The one-dimensional soft-Coulomb model of He–H–H

Four electrons on a continuous line repel by w(r) = 1/√(r² + 2.25), in atomic units. Fixed nuclei of charges 2, 1 and 1 at x = −3, 0 and 3 attract each with v(x) = −2/√((x + 3)² + 2.25) − 1/√(x² + 2.25) − 1/√((x − 3)² + 2.25). E is the lowest triplet. Nuclear repulsion is not included.

Bounds, including those on v, orbital energies and Onsager's cost, are rounded outwards (lower ones down, upper ones up). Gaps and the percentage recovered come from the printed numbers.

Cutting the line at ±19 with Neumann conditions can only lower E, and v ≥ −0.223 outside. With one, two, three or four electrons out there, their repulsion dropped and the rest bounded as below, the energy is at least −3.411 − 0.223 = −3.634, −2.697 − 2 × 0.223 = −3.143, −1.573 − 3 × 0.223 = −2.242 or −4 × 0.223 = −0.892. So a lower bound for |x| < 19 holds on the whole line, up to −3.634.

At the nuclei, v(−3) = −4/3 − 1/√11.25 − 1/√38.25 = −1.793, v(0) = −2/√11.25 − 2/3 − 1/√11.25 = −1.561 and v(3) = −2/√38.25 − 1/√11.25 − 2/3 = −1.288. Inside the cuts, orbitals 1 to 5 have energies of at least −1.573, −1.311, −1.074, −0.851, −0.652. Dropping w gives E ≥ −2 × 1.573 − 1.311 − 1.074 = −5.531.

Onsager: w is positive definite, so the four electrons with countercharges 1.5, 0.9 and 0.8 at −3, 0 and 3 have energy ≥ 0, self-terms included. In place of their repulsion, v becomes −0.5/√((x + 3)² + 2.25) − 0.1/√(x² + 2.25) − 0.2/√((x − 3)² + 2.25), at a cost of ½(4 + 1.5² + 0.9² + 0.8²)w(0) + 2.07w(3) + 1.2w(6) ≤ 3.378. The new levels inside the cuts give E ≥ −2 × 0.287 − 0.178 − 0.100 − 3.378 = −4.230, recovering 70% of w's effect (about 1.86).

A preliminary trial state gives E ≤ −3.66. Bazley's inequality w ≥ P[P(w + c)⁻¹P]⁻¹P − c holds for any projection P and shift c > 0. If P keeps the orbital products with energy under the cutoff −3.66 + 6c, all others stay at or above −3.66, and a finite matrix gives the bound. Projected singly, the pairs in the orbitals (1,1,2,3), even or odd under exchange, would trade means for harmonic means:
pair | number | ⟨w⟩ | 1/⟨1/(w + 0.05)⟩ − 0.05
(1,1) even | 1 | 0.494 | 0.452
(1,2) odd | 1.5 | 0.374 − 0.070 ≈ 0.304 | 0.275
(1,2) even | 0.5 | 0.374 + 0.070 ≈ 0.444 | 0.381
(1,3) odd | 1.5 | 0.318 − 0.033 ≈ 0.285 | 0.250
(1,3) even | 0.5 | 0.318 + 0.033 ≈ 0.351 | 0.270
(2,3) odd | 1 | 0.346 − 0.076 ≈ 0.270 | 0.225
First order is about −5.531 + 0.494 + 1.5 × 0.304 + 0.5 × 0.444 + 1.5 × 0.285 + 0.5 × 0.351 + 0.270 ≈ −3.486. The cutoff −3.36 keeps 518 triplets and gives −3.671. The best trial state's main configurations in the first eight orbitals have these uncertified weights.
orbitals | energy | in that matrix's lowest state | in the best trial state
(1,1,2,3) | −2 × 1.573 − 1.311 − 1.074 = −5.531 | 0.6046 | 0.6026
(1,1,2,5) | −2 × 1.573 − 1.311 − 0.652 = −5.109 | 0.1467 | 0.1474
(1,1,2,4) | −2 × 1.573 − 1.311 − 0.851 = −5.308 | 0.1073 | 0.1065
(1,2,3,4) | −1.573 − 1.311 − 1.074 − 0.851 = −4.809 | 0.0360 | 0.0367
(1,1,3,4) | −2 × 1.573 − 1.074 − 0.851 = −5.071 | 0.0310 | 0.0314
(1,1,3,5) | −2 × 1.573 − 1.074 − 0.652 = −4.872 | 0.0128 | 0.0131
(1,2,3,3) | −1.573 − 1.311 − 2 × 1.074 = −5.032 | 0.0096 | 0.0096
all others | – | 0.0520 | 0.0527

Rayleigh–Ritz with walls at ±19 gives upper bounds, and gaps are relative to w's effect, 1.86.
c | cutoff | Neumann states | lower | upper | gap | time
0.05 | −3.36 | 518 | −3.6702 | −3.6669 | 0.18% | 0.22 s
0.15 | −2.76 | 1500 | −3.6685 | −3.6672 | 0.070% | 1.3 s
At the fixed cutoff −3.36, c = 0.0025 gives −3.6707, c = 0.025 gives −3.6704, c = 0.05 gives −3.6702 and c = 0.055 gives only the omitted states' −3.36 − 6 × 0.055 = −3.69. Altogether −3.6685 ≤ E ≤ −3.6672.

Moving the three nuclei gives:
spacings | nuclear repulsion | that plus E
2, 2 | 3w(2) + 2w(4) = 1.6682 | [−2.352, −2.339]
2.5, 2.5 | 3w(2.5) + 2w(5) = 1.4121 | [−2.4131, −2.4097]
3, 3 | 3w(3) + 2w(6) = 1.21781 | [−2.4507, −2.4493]
3.5, 3.5 | 3w(3.5) + 2w(7) = 1.0672 | [−2.4763, −2.4730]
4.5, 4.5 | 3w(4.5) + 2w(9) = 0.8517 | [−2.5015, −2.4981]
The total falls at each step outwards.